Ground-state energy in 7 dimensions of jellium with the Riesz repulsion 1/r²

Identical classical particles lie in 7 dimensions at mean density 1, with the pair energy v(r) = 1/r². A uniform neutralizing background removes the k = 0 Fourier component. Bound e₀, the infimum of the energy per particle e over all periodic configurations, with any cell and any number of particles in it.

Bounds are rounded outwards (lower ones down, upper ones up). Gaps come from the printed bounds, and shares of the slack are rounded so that they add up.

The potential is a mixture of Gaussians, v = ∫ exp(−τr²) dμ with dμ = dτ. Each is positive and has a positive transform, so it contributes at least the larger of 0 and [(π/τ)^(7/2) − 1]/2, before the background is subtracted. So split v at τ = π into the narrow part s = exp(−πr²)/r² and the wide part w, with ŵ(k) = ∫₀^π (π/τ)^(7/2) exp(−π²k²/τ) dμ. Poisson summation gives
e = b + ½ Σ n s(r) + ½ Σ m ŵ(k),
where n is the mean number of partners at distance r, m ≥ 0 is the Bragg intensity at |k| > 0 (1 for each reciprocal vector of a lattice), and transforms use exp(−2πik·x). Both sums are nonnegative, as in Onsager's argument, so e₀ ≥ b = [−ŝ(0) − w(0)]/2 ≈ (−1.256637 − 3.141593)/2, which rounds down to −2.199115.

The lowest six of 8 crystals, with both sums taken over all shells and their tails bounded:
crystal | first two r (n) | ½ Σ n s | first two k (m) | ½ Σ m ŵ | e, at most
D₇⁺ | 1.323 (64), 1.414 (84) | 0.11482 | 1.323 (64), 1.414 (84) | 0.14713 | −1.93716
E₇* | 1.287 (56), 1.486 (126) | 0.12118 | 1.346 (126), 1.903 (756) | 0.15228 | −1.92565
E₇ | 1.346 (126), 1.903 (756) | 0.118638 | 1.287 (56), 1.486 (126) | 0.156826 | −1.92365
D₇* | 1.104 (14), 1.461 (128) | 0.170155 | 1.281 (84), 1.811 (574) | 0.198078 | −1.83088
D₇ | 1.281 (84), 1.811 (574) | 0.15076 | 1.104 (14), 1.461 (128) | 0.23533 | −1.81302
A₇* | 1.085 (16), 1.421 (56) | 0.205638 | 1.219 (56), 1.724 (420) | 0.246667 | −1.74681

The sums can't both be small. For any radial Schwartz function g, Σ n g(r) − Σ m ĝ(k) = ĝ(0) − g(0), so g ≤ s and ĝ ≥ −ŵ give Cohn and Kumar's bound e₀ ≥ b + [ĝ(0) − g(0)]/2. One shell, the same in r and k, satisfies this identity for every cubic in x = πr² times e⁻ˣ if 8x² − 66x + 99 = 0 and n = m = eˣ/((4/7)x − 1). The larger root is x = 6.279, so r = 1.4138 and n = 206.1. A cubic can thus gain at most (206.1/2)(0.0009380 + 0.001179), which rounds up to 0.219. With x = πr² and y = πk², the transform takes x, x², x³ times e⁻ˣ to 3.5 − y, 15.75 − 9y + y², 86.625 − 74.25y + 16.5y² − y³ times e⁻ʸ. So
g = (−0.31 + 0.0112x + 0.0699x² − 0.00817x³) e⁻ˣ has
ĝ = (0.12239875 − 0.0336775y − 0.064905y² + 0.00817y³) e⁻ʸ.
Interval arithmetic proves both inequalities for this pair, which gains 0.216199375: e₀ ≥ −1.983.

Optimized polynomials, verified in the same way. Gaps are relative to the correlation energy, 1.937, by which the upper bound undercuts the 0 of uncorrelated particles. The shells (uncertified) are the first with a weight over 0.001 in the relaxed optimum, the cheapest n, m ≥ 0 that obey Poisson's formula to that degree. No configuration need have them.
degree | r (n) | k (m) | lower bound | gap | seconds
3 | 1.414 (206) | 1.414 (206) | −1.9810 | 2.3% | 0.06
7 | 1.374 (154), 2.037 (1574) | 1.374 (154), 2.037 (1574) | −1.9519 | 0.76% | 0.1
11 | 1.368 (147), 1.988 (1161) | 1.368 (147), 1.988 (1161) | −1.9475 | 0.53% | 0.1
19 | 1.366 (145), 1.972 (1041) | 1.366 (145), 1.972 (1041) | −1.94624 | 0.47% | 0.2
31 | 1.366 (145), 1.971 (1031) | 1.366 (145), 1.971 (1031) | −1.94616 | 0.46% | 0.3
So −1.94616 ≤ e₀ ≤ −1.93716.

On the D₇⁺ crystal, the slack n (s − g)/2 or m (ŵ + ĝ)/2 of the last g is shared as 24.7% at r = 1.323, 19.9% at r = 1.414, 1.5% at r = 1.936, 28.1% at k = 1.323, 22.1% at k = 1.414, 1.5% at k = 1.936 and 2.2% farther out.

With the g of degree 31, Σ n (s − g) is at most twice the gap of 0.00900 in any configuration at least as good as the best crystal here. For r ≤ 1.1, s − g ≥ 0.01, so a particle averages at most 1.8 partners there, where an ideal gas has 9.2.